Which orbitals give the best lower bound from a few operators: 8 electrons in 6 orbitals of the anion O=N[CH-]N=CO with its N2–C3–N4–C5 dihedral at 150°

The anion C₂H₃N₂O₂⁻ (SMILES O=N[CH-]N=CO, with its heavy atoms numbered from the left), turned about its C3–N4 bond so that the dihedral N2–C3–N4–C5 is 150° (from 0°). Bond lengths in Å: C3–N4 1.38; N4–C5 1.27. We keep 8 electrons in 6 localized RHF/6-31G* orbitals, and freeze the other 38. Filled in the mean field: 1 = σ(C3–N4), 2 = sp(N4), 3 = sp(N2), 4 = π(N4–C5). Empty: 5 = π*(N4–C5), 6 = σ*(C3–N4).

Let a_p and b_p remove an up and a down electron from orbital p, and E_pq = a_p†a_q + b_p†b_q. Then H = Σ h_pq E_pq + ½ Σ (pq|rs) (E_pq E_rs − δ_qr E_ps) is defined by these rounded integrals, with h_pq = h_qp and (pq|rs) = (qp|rs) = (rs|pq). Any others are set to zero. That can drop small repulsion integrals. With that and the rounding, this H is only a model of the active space. Energies are in millihartree.
h11 = −3896, h22 = −3376, h33 = −2317, h44 = −2940, h55 = −2503, h66 = −2629, h12 = −163, h14 = 4, h15 = 5, h16 = 383, h23 = 10, h24 = 5, h25 = 9, h26 = 52, h34 = −15, h35 = −8, h36 = 100, h45 = −601, h46 = 4, h56 = −1
(11|11) = 793, (11|22) = 523, (11|33) = 244, (11|44) = 450, (11|55) = 438, (11|66) = 702, (22|22) = 715, (22|33) = 186, (22|44) = 474, (22|55) = 466, (22|66) = 492, (33|33) = 770, (33|44) = 173, (33|55) = 169, (33|66) = 285, (44|44) = 504, (44|55) = 493, (44|66) = 414, (55|55) = 513, (55|66) = 408, (66|66) = 688
(12|12) = 34, (13|13) = 2, (14|14) = 27, (15|15) = 24, (16|16) = 163, (24|24) = 32, (25|25) = 33, (26|26) = 28, (36|36) = 15, (45|45) = 144, (46|46) = 13, (56|56) = 18
(11|12) = 14, (11|13) = 11, (11|16) = −57, (11|23) = −2, (11|25) = −3, (11|26) = −33, (11|34) = 4, (11|35) = 3, (11|36) = −41, (11|45) = 138, (11|46) = −2, (22|12) = 35, (22|13) = 12, (22|16) = −129, (22|25) = −2, (22|26) = −4, (22|34) = 2, (22|35) = 3, (22|36) = −29, (22|45) = 143, (33|12) = 5, (33|13) = −7, (33|14) = −3, (33|15) = −2, (33|16) = 39, (33|23) = 6, (33|26) = −8, (33|35) = −8, (33|36) = 68, (33|45) = 27, (44|12) = −2, (44|13) = 11, (44|16) = −92, (44|23) = −3, (44|26) = 8, (44|35) = 4, (44|36) = −23, (44|45) = 40, (55|12) = 3, (55|13) = 11, (55|16) = −93, (55|23) = −2, (55|24) = −2, (55|26) = 3, (55|35) = 4, (55|36) = −22, (55|45) = 16, (66|12) = 10, (66|13) = 4, (66|16) = −13, (66|25) = −3, (66|26) = −29, (66|34) = 3, (66|36) = −36, (66|45) = 125, (66|46) = −2
(12|16) = −14, (12|23) = 2, (12|26) = −23, (12|45) = 18, (13|16) = −15, (13|45) = 5, (14|15) = 23, (14|16) = −2, (14|24) = 11, (14|25) = 15, (14|35) = 2, (14|46) = −15, (14|56) = −20, (15|24) = 14, (15|25) = 16, (15|35) = 2, (15|46) = −16, (15|56) = −19, (16|26) = −6, (16|35) = −2, (16|36) = 5, (16|45) = −53, (23|26) = −2, (24|25) = 30, (24|46) = −6, (24|56) = −10, (25|46) = −8, (25|56) = −12, (26|45) = −10, (34|45) = 2, (35|56) = −2, (36|45) = −9, (46|56) = 14

E₀ is the lowest energy of this finite-basis H for 8 electrons with total spin 0. ⟨H⟩ is linear in the moments γ_pq = ⟨E_pq⟩ and Γ(pq|rs) = ⟨E_pq E_rs⟩ − δ_qr γ_ps, the spin-free one- and two-electron reduced density matrices (RDMs). As H is real, we can take the state to be real, with γ_pq = γ_qp and Γ(pq|rs) = Γ(rs|pq) = Γ(qp|sr). Minimizing ⟨H⟩ over all values of the moments that meet a chosen set of necessary conditions is a semidefinite program, and gives a lower bound (the variational 2-RDM method, or bootstrap).

Our operators are the excitations E_pq, the triplet excitations M_pq = √6 b_p†a_q, the singlet pairs S_pq = b_q a_p + b_p a_q, the triplet pairs T_pq = √6 a_q a_p, the hole pairs S† and T†, and c_p = √2 a_p and c†. The square roots only clear fractions. Averaging a state over all directions of its spin leaves γ and Γ unchanged, so we always do so, for trial states too. Then γ and Γ determine the averages of our operators' products. Normal ordering gives
⟨E_pq†E_rs⟩ = δ_pr γ_qs + Γ(qp|rs)
⟨M_pq†M_rs⟩ = 3δ_pr γ_qs − Γ(qp|rs) − 2Γ(qs|rp)
⟨S_pq†S_rs⟩ = Γ(pr|qs) + Γ(ps|qr)
⟨T_pq†T_rs⟩ = Γ(pr|qs) − Γ(ps|qr)
For holes, add 2δ_pq w_rs + 2δ_rs w_pq − δ_ps w_rq − δ_rq w_ps to each Γ(pq|rs), where w = δ − γ.

The N-representability conditions that we impose are:
- Sum rules, two for the number of electrons and one for the total spin: Σ γ_pp = 8, Σ_r Γ(pq|rr) = 7γ_pq and Σ_r Γ(pr|rq) = −2γ_pq.
- Box bounds: 0 ≤ γ_pp ≤ 2, 0 ≤ Γ(pp|qq) ≤ 4, and any other γ is within ±1 and Γ within ±2.
- ⟨A†A⟩ ≥ 0 for each single operator A above.
- The square O†O has ⟨O†O⟩ ≥ 0 for every real combination O of the operators in a chosen basis, so that their moment matrix ⟨A†B⟩ is positive semidefinite. It has a block for each type of operator, and the constant 1 counts as type E. Complete blocks give the P (S, T), Q (S†, T†) and G (E, M) conditions.

This H is small enough to diagonalize, so we do that first. To make a trial state, we take the main kets of the exact lowest state, and optimize and round their amplitudes. This trial state, which we don't normalize, gives an upper bound. In its kets, pq creates the singlet pair a_p†b_q† + a_q†b_p†, and pp creates a_p†b_p†.
ψ = 500|11 22 33 44⟩ − 86|11 22 33 55⟩ − 34|22 33 44 66⟩ − 12|11 33 44 55⟩ − 8|14 22 33 56⟩ + 7|22 33 55 66⟩ − 6|11 22 33 45⟩ − 6|11 33 44 66⟩ + 6|16 22 33 45⟩ + 4|12 33 44 55⟩ − 4|12 33 44 66⟩ − 4|22 33 44 55⟩ + 3|11 22 36 45⟩ − 3|11 24 33 56⟩ − 2|11 22 44 66⟩
Its energy is U ≈ −14308.269, and its correlation energy, counted from its first ket, is 42. The orbitals hold 1.99, 2.00, 2.00, 1.94, 0.06 and 0.01 electrons. By the gap we mean U minus the lower bound, and by a gain or loss a rise or fall of the lower bound. We also solve with complete blocks beforehand, and use that bound and E₀ to judge our progress and decide when to stop.

We start with these operators in the basis:
Complete blocks: S, T
The bound is then −15710.

A complete block is the same condition in any orbitals, but a few operators are not, and nor are the box bounds. We add up to 21 operators in these orbitals, and then start again in atom-centred orbitals that span the same space. To set that budget, we made a first run in each set of orbitals, not shown here. Each could go past 9 operators while its gap was still large, but had to stop once it had 21 or more. They added 21 and 25 respectively, and both were cut off with their gaps still large. We took the smallest number, but at least 9. At each step we look for single operators or small groups that would rule out the current minimizer, and shortlist them, mainly by cheap estimates that use ψ. We try each candidate by solving again, and keep the one that raises the bound most per operator. Those that we show or work through are picked afterwards: the winner, and a sample that favours large gains and violations. Choices are made before rounding, and ties or very near ties are broken arbitrarily. Gains, losses and computed bounds follow from the rounded gaps, so a very small gain or loss shows as zero. Moments, matrix entries, weights and other diagnostics are each rounded from unrounded values, so they can disagree in the last digits, or show as zero when small. Numbers are computed in floating point unless they are called proved. Proved bounds are rounded outwards, and the windows between them come from the printed numbers. By the minimizer we mean the optimal moments, taken near their analytic centre if they aren't unique.

The dual solution is a certificate: it writes ⟨H⟩ as the bound plus nonnegative terms, such as weighted squares. A term's slack is its value in ψ, so the slacks add up to the gap and show where the bound, or ψ, falls short. In a tight certificate, an operator's square can therefore have a large weight only if the operator nearly annihilates ψ. A certificate's split into squares isn't unique, so squares that we quote in different places can come from different splits. If a square averages to −v at the minimizer, forcing it up to zero should raise the bound by about kv²/2, where k is its stiffness. A new operator often gains more than that, since it allows other squares too. One extra solve gives the stiffness of every square: 1/k = gᵀ(∇²Φ)⁻¹g, where g is the gradient of that average with respect to the independent moments, and Φ = −μ Σ log det is the interior-point solver's barrier, summed over the blocks and scalar inequalities, at the central path's point with μ = gap/200.

Step 1. The gap is 1402. We try 12 candidates, and show 8.
Slack in each block or other part of the certificate, leaving out any that rounds to zero: box bounds 308, single operators 3, S 634, T 457.
(a) The minimizer has Γ(33|45) = 2 (−0.04 in ψ; coefficient 54 in ⟨H⟩, counting every term with this moment) and Γ(34|53) = −1.07 (0.02 in ψ; coefficient 0 in ⟨H⟩). For A = T34† and B = T35†,
⟨A†A⟩ = 6 − 3γ33 − 3γ44 + Γ(33|44) − Γ(34|43) = 0
⟨A†B⟩ = −3γ45 + Γ(33|45) − Γ(34|53) = 3.73, ⟨B†B⟩ = 6 − 3γ33 − 3γ55 + Γ(33|55) − Γ(35|53) = 0
So O = A − B has ⟨O†O⟩ = −7.5, against less than 0.01 in ψ.
Adding T34† and T35† would give the enlarged matrix the lowest eigenvalue −3.7, whose eigenvector's square has stiffness 110, which suggests a gain of 753. They gain 277.
(b) The minimizer has Γ(13|33) = 1.16 (0.00 in ψ; coefficient −14 in ⟨H⟩) and Γ(13|32) = −1.59 (0.00 in ψ; coefficient 0 in ⟨H⟩). For A = M31, B = M33 and C = M12,
⟨A†A⟩ = 3γ11 − 2Γ(11|33) − Γ(13|31) = 0
⟨A†B⟩ = 3γ13 − 3Γ(13|33) = −4.89, ⟨B†B⟩ = 3γ33 − 3Γ(33|33) = 0
⟨A†C⟩ = −3Γ(12|13) = 2.70, ⟨B†C⟩ = −Γ(12|33) − 2Γ(13|32) = 1.19, ⟨C†C⟩ = 3γ22 − 2Γ(11|22) − Γ(12|21) = 0.18
So O = A + 0.9B − 0.6C has ⟨O†O⟩ = −13, against less than 0.1 in ψ.
Adding M12, M31 and M33 would give eigenvalue −6.1 and stiffness 6.9, so we expect 128. They gain 73.
(c) The minimizer has Γ(13|33) = 1.16 (0.00 in ψ; coefficient −14 in ⟨H⟩) and Γ(14|33) = 2 (0.00 in ψ; coefficient −6 in ⟨H⟩). For A = M31, B = M33 and C = M34,
⟨A†A⟩ = 3γ11 − 2Γ(11|33) − Γ(13|31) = 0
⟨A†B⟩ = 3γ13 − 3Γ(13|33) = −4.89, ⟨B†B⟩ = 3γ33 − 3Γ(33|33) = 0
⟨A†C⟩ = 3γ14 − Γ(13|34) − 2Γ(14|33) = −2.10, ⟨B†C⟩ = 3γ34 − 3Γ(33|34) = −1.79, ⟨C†C⟩ = 3γ44 − 2Γ(33|44) − Γ(34|43) = 0
So O = A + B + 0.6C has ⟨O†O⟩ = −14, against less than 0.1 in ψ.
Adding M31, M33 and M34 would give eigenvalue −6.1 and stiffness 7.5, so we expect 140. They gain 77.
Gains from other candidates: E12, E33 and E45 → 192; M14, M15 and M24 → 174; M31 and M33 → 68; M34 and M35 → 198; S13† and S33† → 68.
We keep T34† and T35†. Since T35† puts an electron into the nearly full sp(N2), it nearly annihilates ψ, and its square averages to only 0.0003 there. The new certificate has T35† in the square of T35† − 0.8 T34†, with weight 57.

Step 2. The gap is 1125. We try 19 candidates, and show 4.
The off-diagonal moments that lower the minimizer's energy most, relative to ψ, are Γ(16|22) = 1.09 (0.00 in ψ; coefficient −258 in ⟨H⟩), γ12 = 0.73 (0.00 in ψ; coefficient −326 in ⟨H⟩), Γ(22|45) = −0.86 (−0.04 in ψ; coefficient 286 in ⟨H⟩) and Γ(16|33) = −1.75 (0.00 in ψ; coefficient 78 in ⟨H⟩).
Gains from some candidates: M31 and M33 → 67; S13† and S33† → 68; T26† → 0; c1† and c2† → 97.
A larger group can help where its members can't. So when progress is slow, we may also add many of a block's operators at once, and repeatedly drop those that the certificate needs least. Of the groups along the way that are small enough for one step (never over 14) and keep over 15% of the gain that the pruning starts with, we take the one that gains most per operator. Blocks that are hardly violated or lack fewer than four operators are left out. A dash means that the operators added gain too little to be worth pruning, or that pruning left no such group.
block | lowest eigenvalue if complete | missing operators | gain from all | group left by pruning | its gain | per operator
E | −7.7 | 37 | 1114 | 1, E11, E12, E16, E21, E22, E31, E36, E44, E45, E54, E55, E66 | 842 | 65
M | −12 | 36 | 1073 | M11, M21, M26, M31, M36, M45 | 232 | 39
S† | −4.1 | 21 | 772 | S11†, S12†, S13†, S16†, S26†, S33†, S34†, S35†, S36†, S44†, S55†, S66† | 441 | 37
T† | −4.4 | 13 | 535 | T13†, T16†, T26†, T36† | 310 | 78
c† | −0.69 | 6 | 111 | – | – | –
We keep T13†, T16†, T26† and T36†.

Step 3. The gap is 815. We try 16 candidates, and show 8.
(a) The minimizer has Γ(12|44) = 2 (0.00 in ψ; coefficient −4 in ⟨H⟩), Γ(12|22) = −0.91 (0.00 in ψ; coefficient 70 in ⟨H⟩), γ22 = 1.62, γ44 = 1.88, Γ(12|21) = −1.57, Γ(22|22) = 1.24, Γ(22|44) = 3.05 and Γ(44|44) = 1.83. For O = E12 − 0.7 E44 + 0.6 E22,
⟨O†O⟩ = [γ22 + Γ(12|21)] + 0.49[γ44 + Γ(44|44)] + 0.36[γ22 + Γ(22|22)] − 1.4Γ(12|44) + 1.2Γ(12|22) − 0.84Γ(22|44) = 0.05 + 1.82 + 1.03 − 2.80 − 1.09 − 2.56 = −3.55, against 0.09 in ψ.
Adding E12, E22 and E44 would give eigenvalue −1.9 and stiffness 110, so we expect 199. They gain 89.
(b) The minimizer has Γ(11|44) = 3.63, Γ(14|41) = −1.82, Γ(14|42) = −0.32 and Γ(24|42) = −1.45. For O = M14 + 0.9 M24,
⟨O†O⟩ = [3γ44 − 2Γ(11|44) − Γ(14|41)] + 0.81[3γ44 − 2Γ(22|44) − Γ(24|42)] − 1.8[2Γ(12|44) + Γ(14|42)] = 0.20 + 0.80 − 6.62 = −5.62, against 0.03 in ψ.
Adding M14 and M24 would give eigenvalue −3.1 and stiffness 54, so we expect 259. They gain 87.
(c) The minimizer has Γ(13|62) = −0.83 (0.00 in ψ; coefficient 0 in ⟨H⟩) and Γ(12|63) = 0.65 (0.00 in ψ; coefficient 0 in ⟨H⟩). For A = T16† and B = T23†,
⟨A†A⟩ = 6 − 3γ11 − 3γ66 + Γ(11|66) − Γ(16|61) = 0.12
⟨A†B⟩ = Γ(12|63) − Γ(13|62) = 1.48, ⟨B†B⟩ = 6 − 3γ22 − 3γ33 + Γ(22|33) − Γ(23|32) = 0.08
So O = A − B has ⟨O†O⟩ = −2.8, against less than 0.01 in ψ.
Adding T23† would give eigenvalue −2.4 and stiffness 8.4, so we expect 24. It gains 26.
Gains from other candidates: E12 and E44 → 52; S15† and S24† → 36; T12† → 31; T14† → 19; T24† → 5.
We keep M14 and M24. Since M14 puts an electron into the nearly full σ(C3–N4), it nearly annihilates ψ, and its square averages to only 0.029 there. The new certificate has M14 in the square of M14 + 0.57 M24, with weight 31.

Step 4. The gap is 728. We try 31 candidates, and show 7.
Terms with most slack, taking at most one from each block: the square of S13 − 0.8 S16 + 0.71 S66 + 0.67 S25 + … with weight 20 has 115; the square of T56 + 0.45 T14 − 0.45 T15 − 0.38 T46 + … with weight 36 has 46.
Off the diagonal, the energy is lowered most by Γ(16|22) = 0.89 (0.00 in ψ; coefficient −258 in ⟨H⟩), Γ(11|45) = −0.81 (−0.04 in ψ; coefficient 276 in ⟨H⟩) and γ16 = −0.15 (0.00 in ψ; coefficient 766 in ⟨H⟩).
Gains from some candidates: M11 → 2; M15 → 23; M34 → 3; M41 → 8; M43 → 5; S13† and S33† → 65; T46† → 16.
We again try pruning whole blocks.
block | lowest eigenvalue if complete | missing operators | gain from all | group left by pruning | its gain | per operator
E | −5.8 | 37 | 717 | 1, E11, E12, E16, E22, E26, E36, E44, E45, E54, E55, E61, E66 | 473 | 36
M | −10 | 34 | 684 | M11, M21, M22, M26, M45 | 127 | 25
S† | −4.1 | 21 | 624 | S11†, S12†, S13†, S24†, S25†, S26†, S33†, S36†, S44†, S55†, S66† | 322 | 29
T† | −4.0 | 9 | 180 | T12†, T14†, T23†, T56† | 111 | 28
c† | −0.46 | 6 | 13 | – | – | –
We keep the constant, E11, E12, E16, E22, E26, E36, E44, E45, E54, E55, E61 and E66.

With 21 operators added, the bound is −14562.9 and the gap is 254.6.

The sum-of-squares certificate for the conditions that we chose, rounded to rational numbers and verified in exact arithmetic, proves E₀ ≥ −14562.9. These are some of its main squares:
weight | operator | slack
433 | E16 − 0.37 E22 − 0.32 E44 + 1.77 + … | 1
207 | E11 + 0.75 E22 + 0.7 E66 − 4.5 + … | 2
133 | S66 − 0.15 S36 + 0.15 S11 − 0.08 S26 + … | 5
The sum E11 + E66 counts the electrons in σ(C3–N4) and σ*(C3–N4) together, and that number fluctuates much less than its parts: its variance is 0.0014 in ψ, against 0.021 for E11 alone.
To see why S66 and S11 go together, note that S66|22 33 44 66⟩ = S11|11 22 33 44⟩. These kets have amplitudes −34 and 500 in ψ, so they cancel in S66 + 0.068 S11. Its square averages to 0.0012 in ψ, against 0.020 for S66 alone.

With the trial state, we have proved −14562.9 ≤ E₀ ≤ −14308.2, a window of 254.7, or 6.1 times ψ's correlation energy. Our earlier diagonalization gave E₀ ≈ −14308.5, so the lower bound is off by 254.4 and the upper by 0.3.

Now take atom-centred orbitals. In terms of the first set of orbitals χ, they are:
1 = sp(C3→N4) ≈ 0.64χ1 − 0.11χ3 + 0.76χ6
2 = sp(N4→C3) ≈ 0.77χ1 + 0.08χ3 − 0.63χ6
3 = sp(N4) ≈ χ2
4 = sp(N2) ≈ 0.99χ3 + 0.13χ6
5 = p(N4) ≈ 0.74χ4 + 0.67χ5
6 = p(C5) ≈ 0.67χ4 − 0.74χ5
The integrals are rounded afresh, so E₀ may change a little:
h11 = −2784, h22 = −3762, h33 = −3375, h44 = −2296, h55 = −3342, h66 = −2101, h12 = −542, h13 = −84, h14 = 69, h15 = 10, h16 = 2, h23 = −148, h24 = −11, h26 = −1, h34 = 11, h35 = 9, h36 = 1, h45 = −9, h46 = −1, h56 = −156
(11|11) = 808, (11|22) = 556, (11|33) = 382, (11|44) = 299, (11|55) = 413, (11|66) = 255, (22|22) = 971, (22|33) = 639, (22|44) = 215, (22|55) = 707, (22|66) = 339, (33|33) = 714, (33|44) = 184, (33|55) = 613, (33|66) = 327, (44|44) = 789, (44|55) = 195, (44|66) = 143, (55|55) = 700, (55|66) = 356, (66|66) = 590
(12|12) = 17, (13|13) = 11, (14|14) = 3, (15|15) = 4, (16|16) = 3, (23|23) = 54, (25|25) = 74, (26|26) = 2, (35|35) = 63, (36|36) = 2, (56|56) = 7
(11|12) = 25, (11|13) = −38, (11|14) = 20, (11|15) = −3, (11|23) = 23, (11|24) = −2, (11|34) = −6, (11|35) = −2, (11|45) = 2, (11|56) = −3, (22|12) = 11, (22|14) = 15, (22|23) = 37, (22|24) = −10, (22|25) = 2, (22|34) = −5, (22|35) = −3, (22|56) = −14, (33|12) = −11, (33|13) = 27, (33|14) = 7, (33|23) = 30, (33|24) = −8, (33|35) = −2, (33|56) = −10, (44|12) = −7, (44|13) = −7, (44|15) = −2, (44|23) = 10, (44|24) = −7, (44|25) = −3, (44|34) = 4, (55|12) = −6, (55|13) = 13, (55|14) = 9, (55|23) = 18, (55|24) = −7, (55|25) = 2, (55|34) = −2, (55|56) = −7, (66|13) = 2, (66|14) = 5, (66|23) = −23, (66|56) = −3
(12|13) = −4, (12|14) = 2, (12|23) = 3, (12|56) = 2, (13|14) = −3, (15|25) = 3, (15|35) = 5, (16|25) = 4, (16|35) = 2, (23|24) = −2, (23|56) = −6, (25|26) = −6, (25|35) = 33, (25|36) = −6, (26|35) = −5, (35|36) = −4

As before, we first diagonalize H, solve with complete blocks, and make a trial state:
ψ = 100|22 33 44 56⟩ + 95|12 33 44 56⟩ + 74|12 33 44 55⟩ + 73|22 33 44 55⟩ + 67|22 33 44 66⟩ + 64|11 33 44 56⟩ + 57|11 33 44 55⟩ + 56|12 33 44 66⟩ + 34|11 33 44 66⟩ − 18|14 22 33 56⟩ + 16|11 24 33 56⟩ − 13|14 22 33 55⟩ − 13|14 22 33 66⟩ + 12|11 24 33 55⟩ + 10|11 24 33 66⟩ + 5|16 25 33 44⟩ − 5|22 44 55 66⟩ − 4|11 23 44 56⟩ − 4|12 44 55 66⟩ − 3|11 23 44 55⟩ − 3|15 22 36 44⟩ − 3|33 44 55 66⟩ + 2|11 22 33 55⟩ + 2|11 22 33 56⟩ − 2|11 22 44 56⟩ − 2|11 23 44 66⟩ − 2|11 44 55 66⟩ + 2|13 22 44 55⟩ − 2|16 22 35 44⟩ + |23 44 55 66⟩
Its energy is U ≈ −14302.052, and its correlation energy, counted from the determinant of its most occupied natural orbitals, is 42. The orbitals hold 0.84, 1.20, 2.00, 1.96, 1.08 and 0.92 electrons.

With the same starting basis, the bound is −15363.

In tables, O combines the new operators, and perhaps some already in the basis, so that its square has a negative average at the minimizer.

Steps 1 to 4, showing only what we keep:
step | gap | add | O | ⟨O†O⟩ | in ψ | gain
1 | 1061 | c1†, c2†, c3† | c3† + 0.8 c1† + 0.8 c2† | −2.9 | 0.03 | 292
2 | 769 | S56†, S66† | S56† + S66† | −3.3 | 0.06 | 130
3 | 639 | c4† | c4† − 0.9 c1† − 0.7 c2† | −2.1 | 0.04 | 64
4 | 575 | E32, E66 | E32 − 0.7 E66 | −1.8 | 0.61 | 58

Step 5. The gap is 517. We try 31 candidates, and show 6.
Terms with most slack: the square of S22 + 0.99 S55 + 0.81 S33 + 0.76 S11 + … with weight 18 has 116; the square of T25 − 0.49 T35 − 0.45 T15 − 0.08 T26 + … with weight 29 has 46; the square of M51 with weight 22 has 25.
Off the diagonal, the energy is lowered most by Γ(25|53) = −0.98 (0.01 in ψ; coefficient 66 in ⟨H⟩), Γ(13|33) = −0.81 (0.04 in ψ; coefficient 54 in ⟨H⟩), Γ(23|33) = −0.75 (−0.03 in ψ; coefficient 60 in ⟨H⟩) and Γ(23|66) = 0.88 (−0.02 in ψ; coefficient −46 in ⟨H⟩).
add | lowest eigenvector of the enlarged matrix | eigenvalue −v | eigenvector's square in ψ | k | kv²/2 | gain
E14 | 0.7 E32 − 0.5 E66 − 0.5 E14 | −0.38 | 0.50 | 38 | 3 | 6
E22 | 0.7 E66 − 0.6 E22 − 0.4 E32 | −0.59 | 0.30 | 180 | 31 | 35
E33 | 0.7 E32 − 0.6 E66 + 0.4 E33 | −0.53 | 0.15 | 240 | 34 | 30
S26† | 0.6 S26† + 0.6 S66† + 0.5 S56† | −1.4 | 0.20 | 6.0 | 6 | 3
S55† | 0.8 S55† − 0.6 S66† + 0.06 S56† | −0.73 | 0.006 | 29 | 8 | 28
T12†, T13† | 0.8 T12† + 0.6 T13† | −0.92 | 0.003 | 43 | 18 | 16
We keep E22, which counts the electrons in sp(N4→C3). Note that E66|22 33 44 56⟩ = 0.5 E22|22 33 44 56⟩. So this ket of ψ is annihilated by E66 − 0.5 E22. Its square averages to 0.51 in ψ, against 1.2 for E66 alone. The new certificate has E22 in the square of E66 − 0.75 E22 − 0.44 E32, with weight 53, and its cross terms with E22 supply 35 of the coefficient 74 of Γ(22|23) in ⟨H⟩.

Step 6. The gap is 482. We try 32 candidates, and show 9.
Slack by part: box bounds 2, single operators 55, E 32, S 288, S† 1, T 96, c† 8.
(a) The minimizer has γ55 = 1.26 (1.08 in ψ), γ66 = 0.96, Γ(55|55) = 0.53, Γ(56|56) = 0.41 and Γ(66|66) = 0.36. For O = S55† − 0.6 S66†,
⟨O†O⟩ = [4 − 4γ55 + 2Γ(55|55)] + 0.36[4 − 4γ66 + 2Γ(66|66)] − 2.4Γ(56|56) = 0.02 + 0.32 − 0.98 = −0.64, against 0.036 in ψ.
Adding S55† would give eigenvalue −0.55 and stiffness 170, so we expect 26. It gains 26.
(b) The minimizer has Γ(23|33) = −0.90 (−0.03 in ψ; coefficient 60 in ⟨H⟩), Γ(22|23) = 0.51 (−0.01 in ψ; coefficient 74 in ⟨H⟩), γ22 = 1.20, γ23 = 0.07, γ33 = 1.89, Γ(22|22) = 0.49, Γ(22|33) = 2.21, Γ(23|32) = −1.04 and Γ(33|33) = 1.77. For O = E32 − 0.7 E22 + 0.6 E33,
⟨O†O⟩ = [γ22 + Γ(23|32)] + 0.49[γ22 + Γ(22|22)] + 0.36[γ33 + Γ(33|33)] − 1.4Γ(22|23) + 1.2[γ23 + Γ(23|33)] − 0.84Γ(22|33) = 0.16 + 0.83 + 1.32 − 0.71 − 1.00 − 1.86 = −1.26, against 0.29 in ψ.
Adding E33 would give eigenvalue −0.75 and stiffness 120, so we expect 34. It gains 22.
Gains from other candidates: E12 → 11; E23 → 9; E36 → 8; M15, M42 and M45 → 30; S36† → 2; S44† → 4; T12† and T13† → 18.
We keep S55†, which puts a singlet pair into p(N4). Note that S55†|12 33 44 66⟩ = S66†|12 33 44 55⟩. These kets have amplitudes 56 and 74 in ψ, so they cancel in S55† − 0.76 S66†. Its square averages to 0.010 in ψ, against 0.51 for S55† alone. The new certificate has S55† in the square of S55† − 0.32 S66† + 0.21 S56†, with weight 56, and its cross terms with S55† supply −48 of the coefficient −312 of γ56 in ⟨H⟩.

Step 7. The gap is 456. We try 32 candidates, and show 8.
(a) The minimizer has Γ(35|45) = −0.69 (0.00 in ψ; coefficient 0 in ⟨H⟩), γ33 = 1.89, γ44 = 1.80, γ55 = 1.27, Γ(33|44) = 3.45, Γ(34|43) = −1.61 and Γ(55|55) = 0.70. For O = S34† + 0.9 S55†,
⟨O†O⟩ = [2 − γ33 − γ44 + Γ(33|44) + Γ(34|43)] + 0.81[4 − 4γ55 + 2Γ(55|55)] + 3.6Γ(35|45) = 0.15 + 0.26 − 2.48 = −2.07, against 0.41 in ψ.
Adding S34† would give eigenvalue −1.6 and stiffness 4.0, so we expect 5. It gains 6. The new minimizer satisfies this square mainly by moving Γ(35|45) from −0.69 to −0.01.
(b) The minimizer has Γ(23|23) = −0.58 (0.00 in ψ; coefficient 54 in ⟨H⟩) and Γ(13|23) = −0.44 (0.01 in ψ; coefficient 0 in ⟨H⟩). For A = S33†, B = S12†, C = S11† and D = S22†,
⟨A†A⟩ = 4 − 4γ33 + 2Γ(33|33) = 0
⟨A†B⟩ = 2Γ(13|23) = −0.88, ⟨B†B⟩ = 2 − γ11 − γ22 + Γ(11|22) + Γ(12|21) = 1.32
⟨A†C⟩ = 2Γ(13|13) = −0.49, ⟨B†C⟩ = −2γ12 + 2Γ(11|12) = −1.41, ⟨C†C⟩ = 4 − 4γ11 + 2Γ(11|11) = 0.12
⟨A†D⟩ = 2Γ(23|23) = −1.15, ⟨B†D⟩ = −2γ12 + 2Γ(12|22) = −0.73, ⟨C†D⟩ = 2Γ(12|12) = 0.24, ⟨D†D⟩ = 4 − 4γ22 + 2Γ(22|22) = 0.18
So O = A + 0.8B + 0.7C + 0.7D has ⟨O†O⟩ = −4.9, against 0.20 in ψ.
Adding S11†, S12†, S22† and S33† would give eigenvalue −3.0 and stiffness 30, so we expect 135. They gain 115.
(c) The minimizer has Γ(45|45) = 0.85 (0.00 in ψ; coefficient 0 in ⟨H⟩) and Γ(44|44) = 1.61. For O = S44† − 0.9 S55†,
⟨O†O⟩ = [4 − 4γ44 + 2Γ(44|44)] + 0.81[4 − 4γ55 + 2Γ(55|55)] − 3.6Γ(45|45) = 0.02 + 0.26 − 3.06 = −2.78, against 0.41 in ψ.
Adding S44† would give eigenvalue −2.8 and stiffness 1.6, so we expect 6. It gains 5. The new minimizer satisfies this square mainly by moving Γ(45|45) from 0.85 to 0.00.
Gains from other candidates: E33 → 25; M31 and M33 → 37; S12†, S22† and S33† → 69; S26† → 4; T25†, T35† and T45† → 33.
We keep S11†, S12†, S22† and S33†. The operator S11† + 1.2 S12† puts an electron into the bonding combination of sp(C3→N4) and sp(N4→C3), φ1 + 1.2φ2 (where φ_p is orbital p), which already holds 1.99 electrons. So its square averages to only 0.021 in ψ, against 1.2 for S11† alone. The new certificate has S11† in the square of S11† + 0.59 S12† − 0.21 S22† + 0.12 S33† + …, with weight 56.

Steps 8 to 13, showing only what we keep:
step | gap | add | O | ⟨O†O⟩ | in ψ | gain
8 | 341 | S23† | S23† + S33† | −3.2 | <0.01 | 65
9 | 276.3 | S24† | S22† + S24† + 0.5 S12† | −2.3 | <0.01 | 18.2
10 | 258.1 | S34† | S33† − S34† | −2.7 | <0.01 | 14.9
11 | 243.2 | S14† | S14† − 0.9 S34† | −1.3 | 0.04 | 27.0
12 | 216.2 | E24 | E66 + 0.9 E24 − 0.6 E22 | −1.8 | 1.1 | 14.2
13 | 202.0 | S15†, S25† | S14† + 0.9 S15† + 0.8 S25† | −2.5 | 0.10 | 30.9

With 21 operators added, the bound is −14473.2 and the gap is 171.1.

The sum-of-squares certificate for the conditions that we chose, rounded to rational numbers and verified in exact arithmetic, proves E₀ ≥ −14473.2. These are some of its main squares:
weight | operator | slack
127 | c2† + 0.9 c1† + 0.47 c3† − 0.18 c4† | 3
87 | S11 − 0.8 S12 − 0.41 S13 + 0.37 S22 + … | 10
86 | S11† + 0.65 S12† − 0.34 S22† − 0.27 S23† + … | 3

With the trial state, we have proved −14473.2 ≤ E₀ ≤ −14302.0, a window of 171.2, or 4.1 times ψ's correlation energy. Our earlier diagonalization gave E₀ ≈ −14302.9, so the lower bound is off by 170.3 and the upper by 0.9.

Each set of orbitals has its own trial state, and complete blocks would leave them gaps of 1.980 and 2.547. So to compare them, we give how far each gap is above that:
operators added, at most | localized orbitals | atom-centred orbitals
0 | 1400 | 1058
4 | 1123 | 766
8 | 726 | 514
13 | 726 | 453
17 | 726 | 240.7
21 | 252.6 | 168.6